Lower bounds from smaller clusters, for charges (+1, +3, −1, −1, −2) of masses (5, 2, 1, 1, 1) in a plane

Five point charges move in a continuous plane, with H = Σ pᵢ²/2mᵢ + Σᵢ<ⱼ qᵢqⱼ/rᵢⱼ and ħ = 1. Particles 1 to 5 have charges +1, +3, −1, −1, −2 and masses 5, 2, 1, 1, 1. E is the bottom of the spectrum, at zero total momentum, with identical particles symmetric in space. Labels such as 13 name groups of particles. Bound E by splitting H.

Bounds are rounded outwards (lower ones down, upper ones up). Gaps, and percentages of them, come from the printed numbers.

If H is split into pieces, E is at least the sum of their ground energies. An attraction −g/r with kinetic energy νk²/2, where the momentum k is conjugate to the separation, has the ground energy −2g²/ν. An isolated pair has ν = 1/mᵢ + 1/mⱼ:
attracting pairs | g | ν | energy alone
13, 14 | 1 | 1.2 | −5/3
15 | 2 | 1.2 | −20/3
23, 24 | 3 | 1.5 | −12
25 | 6 | 1.5 | −48

Drop the repulsions (12, 34, 35, 45) and divide each particle's kinetic energy equally among its attractions. Rounded down, the pairs get ν₁₃ = ν₁₄ = ν₁₅ = 17/30; ν₂₃ = ν₂₄ = ν₂₅ = 2/3, so E ≥ −2[2 × 1/(17/30) + 4/(17/30) + 2 × 9/(2/3) + 36/(2/3)] ≥ −183.18. Better, particle 1 gives all to 15; 2 gives all to 25; 3 gives 0.25 to 13 and 0.75 to 23; 4 gives 0.25 to 14 and 0.75 to 24; 5 gives 0.23 to 15 and 0.77 to 25. Then ν₁₃ = ν₁₄ = 0.25; ν₁₅ = 0.43; ν₂₃ = ν₂₄ = 0.75; ν₂₅ = 1.27, and E ≥ −2[2 × 1/0.25 + 4/0.43 + 2 × 9/0.75 + 36/1.27] ≥ −139.30.

At zero total momentum p₁ can be eliminated, and any combination Σcₙpₙ with cⱼ − cᵢ = 1 (and c₁ = 0) is conjugate to the separation of i and j. A semidefinite program picks
k₁₃ = 0.306p₂ + p₃ + 0.239p₄ + 0.266p₅, ν₁₃ = 0.392
k₁₄ = 0.306p₂ + 0.239p₃ + p₄ + 0.266p₅, ν₁₄ = 0.392
k₁₅ = 0.652p₂ + 0.443p₃ + 0.443p₄ + p₅, ν₁₅ = 0.608
k₂₃ = −0.247p₂ + 0.753p₃ − 0.074p₄ − 0.136p₅, ν₂₃ = 1.129
k₂₄ = −0.247p₂ − 0.074p₃ + 0.753p₄ − 0.136p₅, ν₂₄ = 1.129
k₂₅ = −0.405p₂ − 0.114p₃ − 0.114p₄ + 0.595p₅, ν₂₅ = 1.396
To three decimals, Σνk² is 0.699p₂² + 1.198p₃² + 1.198p₄² + 1.199p₅² + 0.399p₂·p₃ + 0.399p₂·p₄ + 0.399p₂·p₅ + 0.398p₃·p₄ + 0.399p₃·p₅ + 0.399p₄·p₅, and twice the kinetic energy is 0.7p₂² + 1.2p₃² + 1.2p₄² + 1.2p₅² + 0.4p₂·p₃ + 0.4p₂·p₄ + 0.4p₂·p₅ + 0.4p₃·p₄ + 0.4p₃·p₅ + 0.4p₄·p₅. Unrounded, the latter minus the former is positive semidefinite. So E ≥ −2[2 × 1/0.392 + 4/0.608 + 2 × 9/1.129 + 36/1.396] ≥ −106.83.

A triple can also keep part of a repulsion. Each takes a positive part of the kinetic form, which fixes its three ν (rounded here, with their shares of the isolated values; the rest of each is spent in triples that lack that pair). Its energy is at least inf (hφ)/φ for its Hamiltonian h and any φ > 0 (Barta). Here log φ is a polynomial of 255 terms in compactified distances, and Bernstein expansions verify the infimum. With optimized shares:
134: potential −0.47/r₁₃ − 0.47/r₁₄ + 0.59/r₃₄, with ν₁₃ = 0.2946 (25%), ν₁₄ = 0.2946 (25%), ν₃₄ = 0.0730 (3.7%). Its pair 13 alone would have −1.500, and the triple is above −1.578.
234: potential −0.33/r₂₃ − 0.33/r₂₄ + 0.41/r₃₄, with ν₂₃ = 0.1778 (12%), ν₂₄ = 0.1778 (12%), ν₃₄ = 0.0823 (4.1%). Its pair 23 alone would have −1.225, and the triple is above −1.268.
235 (and likewise 245): potential −2.22/r₂₃ − 1.65/r₂₅ + 2/r₃₅, with ν₂₃ = 0.8493 (57%), ν₂₅ = 0.4012 (27%), ν₃₅ = 0.5999 (30%). Its pair 25 alone would have −13.57, and the triple is above −14.553.
123 (and likewise 124): potential −0.53/r₁₃ − 0.45/r₂₃ + 0.36/r₁₂, with ν₁₃ = 0.4427 (37%), ν₂₃ = 0.3583 (24%), ν₁₂ = 0.0288 (4.1%). Its pair 13 alone would have −1.269, and the triple is above −1.945, by a smaller φ of 71 terms.
125: potential −2/r₁₅ − 2.7/r₂₅ + 2.28/r₁₂, with ν₁₅ = 0.7337 (61%), ν₂₅ = 0.6967 (46%), ν₁₂ = 0.1088 (16%). Its pair 25 alone would have −20.93, and the triple is above −21.065.
No attraction goes to 135 or 145. So E ≥ −1.578 − 1.268 − 2 × 14.553 − 2 × 1.945 − 21.065 ≥ −56.91.

From above, 300 correlated Gaussians give E ≤ −52.73, in ball arithmetic. Relative to that energy:
pieces | E ≥ | gap | seconds
pairs, equal shares | −183.18 | 247% | –
pairs, tuned shares | −139.30 | 164% | –
pairs, mixed momenta | −106.83 | 103% | 0.05
triples | −56.91 | 7.9% | 220
Thus −56.91 ≤ E ≤ −52.73, from the row for triples. Triples close 92% of the gap that pairs leave.

The rest is uncertified. The triples' own trial energies add up to −56.17, so up to about 18% of their gap comes from bounding them, and the rest from the splitting. With the repulsions dropped, the best triples would give about −103. In the Gaussian state the repulsion is 6.72 (12), 2.01 (34) and 12.6 (35, 45), or 39% of the pairs' gap of 54.10. Each triple's mean in that state exceeds its bound. The last column is the loss, relative to |E|, of the best splitting without that triple and its copies.
triple | mean | excess, over all copies | loss without it
134 | −0.910 | 0.668 | 0.77%
234 | −0.932 | 0.336 | under 0.5%
235 (×2) | −13.788 | 1.530 | 30%
123 (×2) | −1.488 | 0.914 | 2.9%
125 | −20.337 | 0.728 | 19%

The relaxations' optimal ⟨1/r⟩, beside the Gaussian state's:
pairs | coupling | pairs' optimum | triples' optimum | Gaussians
12 | +3 | dropped | 2.5 | 2.24
13, 14 | −1 | 10.2 | 4.4 | 3.04
15 | −2 | 13.2 | 3.8 | 2.47
23, 24 | −3 | 10.6 | 4.9 | 3.73
25 | −6 | 17.2 | 15 | 15.6
34 | +1 | dropped | 1.7 | 2.01
35, 45 | +2 | dropped | 3.2 | 3.14